Relaxation rate of a birth–death process with cooperatively repressed production

A count n = 0, 1, 2, … rises by one at rate b(n) = 20/(n² + 36) (cooperatively repressed production) and falls by one at rate d(n) = 0.25n + 20n/(n² + 1) (decay + substrate-inhibited removal). Bound the generator's gap Δ, with no cut-off on n.

Bounds are rounded outwards (lower ones down, upper ones up), and the constant B in Hardy's inequality is rounded up. Percentages come from the printed bounds.

For any observable f, the differences f(n+1) − f(n) decay under a tridiagonal matrix whose row n is −d(n), a(n) = b(n) + d(n+1), −b(n+1). Constants drop out, so its lowest level is Δ. A positive trial vector with successive ratios v(n) gives Chen's Barta-type bound Δ ≥ inf κ(n), κ = a(n) − d(n)/v(n−1) − b(n+1)v(n).
With v = 1, κ = (n⁸ + 4n⁷ + 146n⁵ − 3819n⁴ − 7770n³ − 101634n² − 97512n + 109384)/[4(n² + 1)(n² + 2n + 2)(n² + 36)(n² + 2n + 37)], and runs 10.3, −1.71, −61/36, −0.984, −0.553, −0.303, …. Its least value is at n = 1, and gives no bound.
With v = 3, κ runs 9.184, 4.124, 37/12, 2.746, 2.595, 2.539, 2.541, 2.580, …. Its least value is at n = 5, so Δ ≥ 2.53.

From π(n+1)/π(n) = b(n)/d(n+1), the equilibrium π runs 0.945, 0.051, 0.0033, …, with median 0. Hardy's inequality gives Δ ≥ 1/(4B), where B is the largest product of a tail's probability and the resistance Σ1/(πb) between it and the median. From the unrounded π, the largest is 3.31×10⁻¹⁰ × 7.49×10⁸ for n ≥ 8. So Δ ≥ 1/(4 × 0.248) ≥ 1.00.

To force κ ≥ x, take p(n) = b(n+1)v(n) from the pivots p(n) = a(n) − x − b(n)d(n)/p(n−1). Long values of b, d and a are shown to five digits, but used unrounded:
n | b | d | a | p at x = 2.84, rounded down | at 2.85, up
0 | 5/9 | 0 | 389/36 | 7.96 | 7.96
1 | 20/37 | 10.25 | 669/74 | 5.5 | 5.5
2 | 0.5 | 8.5 | 7.25 | 3.63 | 3.63
3 | 4/9 | 6.75 | 941/153 | 2.48 | 2.48
4 | 5/13 | 97/17 | 285/52 | 1.75 | 1.75
5 | 20/61 | 265/52 | 5.0711 | 1.27 | 1.27
6 | 5/18 | 351/74 | 869/180 | 0.95 | 0.941
7 | 4/17 | 4.55 | 1038/221 | 0.729 | 0.71
8 | 0.2 | 58/13 | 3809/820 | 0.581 | 0.539
9 | 20/117 | 729/164 | 4.6511 | 0.503 | 0.392
10 | 5/34 | 905/202 | 4.7003 | 0.55 | 0.17
11 | 20/157 | 1111/244 | 4.7826 | – | −1.47
As p(10) ≥ 3b(11), continue with v = 3. Then κ(11 + j) − 2.84 is at least a ratio of polynomials with no negative coefficient, so Δ ≥ 2.84. The pivot −1.47 shows that a finite block has a level at or below 2.85, so Δ ≤ 2.85.

The same two tests, with x optimized:
pivots kept | tail v | Δ ≥ | Δ ≤ | width over the best upper bound | seconds
2 | 3 | 2.53 | 7.41 | 171% | 0.6
4 | 3 | 2.53 | 4.41 | 66% | 0.6
6 | 3 | 2.54 | 3.33 | 28% | 0.5
8 | 3 | 2.64 | 2.97 | 12% | 0.5
10 | 3 | 2.824 | 2.861 | 1.3% | 0.5
12 | 13/5 | 2.84583 | 2.84655 | 0.025% | 0.6
14 | 23/10 | 2.84584 | 2.84586 | <0.001% | 0.5

So 2.84584 ≤ Δ ≤ 2.84586, a width of under 0.001% of the upper bound. Hardy reaches 35% of that bound, and v = 3 reaches 89%. The test function n has ⟨b⟩/Var n ≈ 0.555/0.0633, about 3.08 times that bound (uncertified).